Weighted cluster bounds for the Hubbard model on a two-dimensional net with triangles, four-rings, hexagons and four sites per cell at n = 1

Spin-½ electrons move on an infinite two-dimensional lattice with sites A, B, C and D in each cell. Each cell's bonds, with the far end's cell offset in brackets, are of five types:
  α: A–C
  β: A–D, A–D(1,0)
  γ: B–D, D–B(1,0)
  δ: D–D(1,0)
  ζ: B–C(0,1), B–C(1,1)
Coordination numbers are 3 for A and C, 4 for B, and 6 for D.

  H = −Σ_bonds t T_ij + Σ_sites U d_i,

with T_ij = Σ_σ (c†_iσ c_jσ + h.c.), n_i = n_i↑ + n_i↓ and d_i = n_i↑ n_i↓. Here t = 1 and U = 4. There is n = 1 electron per site, and e is the ground-state energy per site. How well do clusters of 2 to 7 sites, and stars, bound e from below?

Bounds are rounded outwards (lower ones down, upper ones up), and levels are rounded down unless marked “about”. Unless stated otherwise, gaps and percentages come from the printed numbers.

Single bonds. Sharing each site's terms equally among its bonds writes H − μ Σ n_i, with μ = 2, as a sum of two-site operators h.
  α, 1 per cell (1 = A, 2 = C): h = −T_12 + (4/3)(d_1 + d_2) − (2/3)(n_1 + n_2). With N = 0 to 4 electrons the lowest levels are 0, −5/3, −2/3 − (2/3)√10 ≥ −2.7749, −5/3 and 0.
  β, 2 per cell (1 = A, 2 = D): h = −T_12 + (4/3) d_1 + (2/3) d_2 − (2/3) n_1 − (1/3) n_2. The levels are 0, −0.5 − (1/6)√37 ≥ −1.5138, −0.5 − 0.5√17 ≥ −2.5616, −0.5 − (1/6)√37 ≥ −1.5138 and 0.
  γ, 2 per cell (1 = B, 2 = D): h = −T_12 + d_1 + (2/3) d_2 − 0.5 n_1 − (1/3) n_2. The levels are 0, −5/12 − (1/12)√145 ≥ −1.4202, −5/12 − (1/12)√601 ≥ −2.4597, −5/12 − (1/12)√145 ≥ −1.4202 and 0.
  δ, 1 per cell (1 = D, 2 = D): h = −T_12 + (2/3)(d_1 + d_2) − (1/3)(n_1 + n_2). The levels are 0, −4/3, −1/3 − (1/3)√37 ≥ −2.3610, −4/3 and 0.
  ζ, 2 per cell (1 = B, 2 = C): h = −T_12 + d_1 + (4/3) d_2 − 0.5 n_1 − (2/3) n_2. The levels are 0, −7/12 − (1/12)√145 ≥ −1.5868, −8/3, −7/12 − (1/12)√145 ≥ −1.5868 and 0.
A cell has ⟨Σ n_i⟩ = 4, so e ≥ [−2.7749 + 2 × (−2.5616) + 2 × (−2.4597) − 2.361 + 2 × (−2.6667) + 2 × 4]/4 ≥ −3.1280.

Stars. Give each site its own terms, with μ = 2, and half of each of its bonds. Its neighbours then enter through a single orbital 2, with hopping ½√(Σt²).
  A: Σt² = 3 × 1², so h = −√0.75 T_12 + 4 d_1 − 2 n_1, with lowest level −3 at N = 2.
  B: Σt² = 4 × 1², so h = −T_12 + 4 d_1 − 2 n_1, with lowest level −1 − √5 ≥ −3.2361 at N = 2.
  C: Σt² = 3 × 1², so h = −√0.75 T_12 + 4 d_1 − 2 n_1, with lowest level −3 at N = 2.
  D: Σt² = 6 × 1², so h = −√1.5 T_12 + 4 d_1 − 2 n_1, with lowest level −1 − √7 ≥ −3.6458 at N = 2.
So e ≥ [−3.0000 − 3.2361 − 3.0000 − 3.6458 + 2 × 4]/4 ≥ −1.2205.

Upper bounds come from trial states. Uncorrelated sites, filled at random so as to minimize just the on-site terms, have energy 0. A Hartree–Fock state (local spins up to 0.32, a net spin of 0.03 per site) gives e ≤ −0.7602. Separate strips holding 7/8 of the bonds, in matrix-product states of bond dimension 120, give e ≤ −0.7648. A gap is the distance from a lower bound to −0.7648, relative to the energy 0.7648 gained over the uncorrelated sites.

Anderson's clusters. Averaging a ground state over the lattice's symmetries keeps its energy and gives equivalent terms equal means. So if a cluster operator h has the same total coefficient, for each type of term, as one cell of H − μ Σ n_i, then 4e − 4μ = ⟨h⟩, which is at least the lowest level λ of h over all sectors of particle number and Sᶻ. Each bound has its own best μ, and a cluster's means refer to a mixture of the lowest states of h with the right density. Several clusters (I, II, …) may share h, and then their λ add. In equal sharing, each of them counts once for every symmetric copy that it has per cell. The table gives the lower bound on e when each total is shared equally, and when the shares are optimized. Sites are named by position, so B10 is site B of cell (1,0).
row | sites | shape | bonds | largest sector | equal weights | optimized | gap | seconds
(a) | A00 D00 D10; B00 D00 C11; A00 C00 D00 | triangle; path; path | 2β 1δ; 1γ 1ζ; 1α 1β | 9 | −1.9896 | −1.8710 | 145% | 0.2
(b) | A00 D00 D10; B00 A01 C01; D00 B10 D10 | triangle; path; triangle | 2β 1δ; 1α 1ζ; 2γ 1δ | 9 | −1.8474 | −1.7537 | 129% | 0.2
(c) | A00 D00 B10 D10; B00 B10 A11 C11 | two triangles; star | 2β 2γ 1δ; 1α 2ζ | 36 | −1.3412 | −1.2968 | 70% | 0.2
(d) | A00 C00 D00 D10; D00 B10 D10 C11 | triangle, one dangling site; triangle, one dangling site | 1α 2β 1δ; 2γ 1δ 1ζ | 36 | −1.6175 | −1.5785 | 106% | 0.2
(e) | A00 D00 B10 D10 C11; A00 C00 D00 B10 D10 | two triangles, one dangling site; two triangles, one dangling site | 2β 2γ 1δ 1ζ; 1α 2β 2γ 1δ | 100 | −1.6318 | −1.5362 | 101% | 0.4
(f) | B00 A01 C01 D01 D11; D00 B10 D10 C11 C21 | triangle, two dangling sites; triangle, two dangling sites | 1α 2β 1δ 1ζ; 2γ 1δ 2ζ | 100 | −1.4467 | −1.3436 | 76% | 0.4
(g) | A00 C00 D00 B10 D10 C11 | two triangles, two dangling sites | 1α 2β 2γ 1δ 1ζ | 400 | −1.5317 | −1.5226 | 99% | 0.3
(h) | A00 B00 C00 D00 B10 D10 C11 | two triangles, 4-ring, one dangling site | 1α 2β 3γ 1δ 2ζ | 1225 | −1.2952 | −1.2774 | 67% | 1
(i) | A00 C00 D00 B10 D10 C11 C21 | two triangles, three dangling sites | 1α 2β 2γ 1δ 2ζ | 1225 | −1.2977 | −1.2937 | 69% | 0.8
With equal weights (e), (f) and (g) each lose to some smaller cluster. No row reaches the star bound.

Number the sites as listed, from 1. Row (a) has bonds β 12 13, δ 23 in I, γ 12, ζ 13 in II and α 12, β 13 in III. Its optimized weights, at μ = 2.58, round to
  h on I = −1.55(T_12 + T_13)/2 − T_23 + 1.01 d_1 + 3.79(d_2 + d_3)/2 − 0.86 n_1 − 2.85(n_2 + n_3)/2.
  h on II = −2 T_12 − 2 T_13 + 4 d_1 + 2.12 d_3 + 0.26 d_2 − 2.58 n_1 − 1.3 n_3 + 0.21 n_2.
  h on III = −T_12 − 0.45 T_13 + 2.99 d_1 + 1.88 d_2 − 0.05 d_3 − 1.72 n_1 − 1.28 n_2 + 0.06 n_3.
With 0, 1, 2, … electrons the lowest levels are about 0.00, −2.99, −5.482, −5.478, −5.05, −4.09, −2.62 on I; 0.00, −4.62, −7.88, −8.095, −7.72, −4.85, −0.96 on II; 0.00, −2.57, −4.233, −4.229, −4.226, −3.12, −1.06 on III. The proved minima give e ≥ [−5.4821 − 8.0952 − 4.2326 + 2.58 × 4]/4 ≥ −1.8725. A separate certificate, not shown, has less rounded coefficients, and its own minima over all particle numbers give −1.8710.

Row (b) has bonds β 12 13, δ 23 in I, α 23, ζ 13 in II and γ 12 23, δ 13 in III. Its optimized weights, at μ = 2.87, round to
  h on I = −2(T_12 + T_13)/2 − 0.56 T_23 + 4.1 d_1 + 1.57(d_2 + d_3)/2 − 2.98 n_1 − 1.47(n_2 + n_3)/2.
  h on II = −T_23 − 2 T_13 − 0.1 d_2 + 1.63 d_1 + 4 d_3 + 0.11 n_2 − 1.1 n_1 − 2.87 n_3.
  h on III = −2(T_12 + T_23)/2 − 0.44 T_13 + 2.37 d_2 + 2.43(d_1 + d_3)/2 − 1.77 n_2 − 1.4(n_1 + n_3)/2.
The levels are about 0.00, −3.78, −6.202, −6.208, −5.78, −5.17, −3.23 on I; 0.00, −4.33, −7.174, −7.179, −7.184, −5.24, −2.19 on II; 0.00, −2.90, −5.112, −5.108, −4.46, −3.32, −1.54 on III. The proved minima give e ≥ [−6.2078 − 7.1841 − 5.1122 + 2.87 × 4]/4 ≥ −1.7561. A separate certificate with less rounded coefficients gives −1.7537.

Row (c) has bonds β 12 14, γ 23 34, δ 24 in I and α 34, ζ 14 24 in II. Its optimized weights, at μ = 2.62, round to
  h on I = −2(T_12 + T_14)/2 − 2(T_23 + T_34)/2 − T_24 + 3.04 d_1 + 2.66 d_3 + 4(d_2 + d_4)/2 − 1.82 n_1 − 1.53 n_3 − 2.62(n_2 + n_4)/2.
  h on II = −T_34 − 2(T_14 + T_24)/2 + 0.96 d_3 + 1.34(d_1 + d_2)/2 + 4 d_4 − 0.8 n_3 − 1.09(n_1 + n_2)/2 − 2.62 n_4.
The levels are about 0.00, −4.02, −7.59, −8.812, −8.809, −8.34, −6.94, −4.81, −2.24 on I; 0.00, −3.62, −5.82, −6.41, −6.856, −6.860, −6.833, −5.32, −2.72 on II. The proved minima give e ≥ [−8.8122 − 6.8597 + 2.62 × 4]/4 ≥ −1.2980. A separate certificate with less rounded coefficients gives −1.2968.

Row (h) has bonds α 13, β 14 16, γ 24 45 56, δ 46, ζ 27 57. In its certificate, at μ = 1.82, h is the sum over rows of the coefficient times the average of the operators.
operators | equal share | mean at equal shares (uncertified) | optimized coefficient, rounded
T_ij on β bonds, total −2:
  T_14 | 1/2 | 0.64 | −1.03
  T_16 | 1/2 | 0.60 | −0.97
T_ij on γ bonds, total −2:
  T_24 | 1/3 | 0.48 | −0.65
  T_45 | 1/3 | 0.40 | −0.81
  T_56 | 1/3 | 0.69 | −0.54
T_ij on ζ bonds, total −2:
  T_27 | 1/2 | 1.32 | −0.89
  T_57 | 1/2 | 1.14 | −1.11
d_i on B, total 4:
  d_2 | 1/2 | 0.15 | 0.98
  d_5 | 1/2 | 0.14 | 3.02
d_i on C, total 4:
  d_3 | 1/2 | 0.21 | 0.89
  d_7 | 1/2 | 0.21 | 3.11
d_i on D, total 4:
  d_4 | 1/2 | 0.12 | 2.41
  d_6 | 1/2 | 0.13 | 1.59
n_i on B, total −1.82:
  n_2 | 1/2 | 1.02 | −0.39
  n_5 | 1/2 | 1.00 | −1.43
n_i on C, total −1.82:
  n_3 | 1/2 | 1.14 | 0.04
  n_7 | 1/2 | 1.06 | −1.86
n_i on D, total −1.82:
  n_4 | 1/2 | 0.88 | −1.08
  n_6 | 1/2 | 0.89 | −0.74
The terms that leave no choice add −T_13 − T_46 + 4 d_1 − 1.82 n_1.
The levels are about 0.00, −3.82, −7.27, −9.70, −11.49, −12.00, −12.389, −12.390, −12.05, −10.92, −9.34, −7.47, −5.15, −2.05, 1.44. The proved minimum gives e ≥ [−12.3896 + 1.82 × 4]/4 = −1.2774. Equal weights let ⟨T_56⟩ exceed ⟨T_45⟩ by 0.29, and the optimum brings both to about 0.49.

Reweighting (h) gains 0.0178, or 3.4% of its gap at equal weights. By the unrounded bounds of separate runs, reweighting only T_ij gives 27% of that gain, only n_i gives 11% and only d_i gives under 1%. Reweighting all but T_ij gives 54%, all but n_i gives 28% and all but d_i gives 44%.

The gap 0.5126 of (h) splits among the terms of H by the difference of their uncertified means:
term | coefficient per site | mean in the bound | in the best trial state | part of the gap
T_ij on α bonds | −0.25 | 1.5957 | 0.0000 | 0.399
T_ij on β bonds | −0.5 | 0.5971 | 0.8748 | −0.139
T_ij on γ bonds | −0.5 | 0.4948 | 0.5003 | −0.003
T_ij on δ bonds | −0.25 | 1.4972 | 0.6228 | 0.219
T_ij on ζ bonds | −0.5 | 1.1692 | 0.8962 | 0.137
d_i on A | 1 | 0.1636 | 0.1357 | −0.028
d_i on B | 1 | 0.1215 | 0.1340 | 0.013
d_i on C | 1 | 0.2171 | 0.1086 | −0.109
d_i on D | 1 | 0.1243 | 0.1483 | 0.024

Result: −1.2205 ≤ e ≤ −0.7648, a gap of 60%. The lower bound comes from the stars, as worked above.